Quantum Max Cut on a tree with 6 vertices, with weights

On 6 qubits, hᵢⱼ = (1 − SWAPᵢⱼ)/2 projects on a singlet. Bound the top eigenvalue λ of Σ w hᵢⱼ over the 5 edges:
w = 2 on 1–2, 2–3, 4–5, 5–6
w = 1 on 2–5

Bounds are rounded outwards (lower ones down, upper ones up). Percentages come from the printed bounds, and the share of λ that the matching achieves is rounded down.

Any state's score bounds λ from below. A maximum cut, {1,3,5} | {2,4,6}, takes every edge, and scores 9/2 as a product state. Singlets on the matching 2–3, 5–6 leave 1/4 on the other edges, and score 4 + 5/4 = 5.25.

From above, a star of d edges has Σh ≤ (d+1)/2, so the positive parts of 2⟨h⟩ − 1 form a fractional matching. Its dual, yᵢ + yⱼ ≥ w with y = 2 on {2,5} (0 elsewhere), gives λ ≤ (9 + 4)/2 = 6.5.

Squares of Hermitian operators are nonnegative, and expand by h² = h and {hᵢⱼ, hᵢₖ} = (hᵢⱼ + hᵢₖ − hⱼₖ)/2. Images are under the 8 symmetries generated by (4 6), (1 3) and (1 4)(2 5)(3 6).
  (8 − 5(h₁₂ + h₂₃) − h₂₅)² = 64 − 40(h₁₂ + h₂₃) − 10h₂₅ − 12.5h₁₃ − 2.5(h₁₅ + h₃₅), weight 1, 2 images
The weighted sum is ≥ 0, with constant 2×64 = 128. Dropping non-edges, each coefficient of −h should reach 20w:
  1–2, 2–3, 4–5, 5–6: 40
  2–5: 2×10 = 20
So λ ≤ 128/20 = 6.4.

Diagonalization certifies 6.37228 ≤ λ ≤ 6.37229. Measured from the lower end, the stars are 2.0% off and these squares 0.44%. At level k of a hierarchy, a semidefinite program finds the best sum of squares of degree-k polynomials in Paulis or swaps:
  Pauli level 1 (5 moments): λ ≤ 9.0001, 41% off
  swap level 1 (16 moments): λ ≤ 6.37229, <0.001% off
  Pauli level 2 (16 moments): λ ≤ 6.37229, <0.001% off
  swap level 2 (21 moments): λ ≤ 6.37229, <0.001% off

Total spin 3 scores 0. For each lower total spin S, the top eigenvalue, and its bound from swap level 1 with ⟨hS²⟩ = S(S+1)⟨h⟩ imposed:
  S = 2, irrep [5,1], dimension 6 − 1 = 5: x/2 ≈ 3.732, where x² − 8x + 4 = 0; bound 3.733
  S = 1, irrep [4,2], dimension 15 − 6 = 9: x/2 ≈ 6.264, where x³ − 20x² + 100x − 80 = 0; bound 6.267
  S = 0, irrep [3,3], dimension 20 − 15 = 5: x/2 ≈ 6.372, where x² − 14x + 16 = 0; bound 6.373
Only S = 0 has a bound reaching λ.

By the printed squares alone, the matching achieves 5.25/6.4 ≥ 82.0% of λ.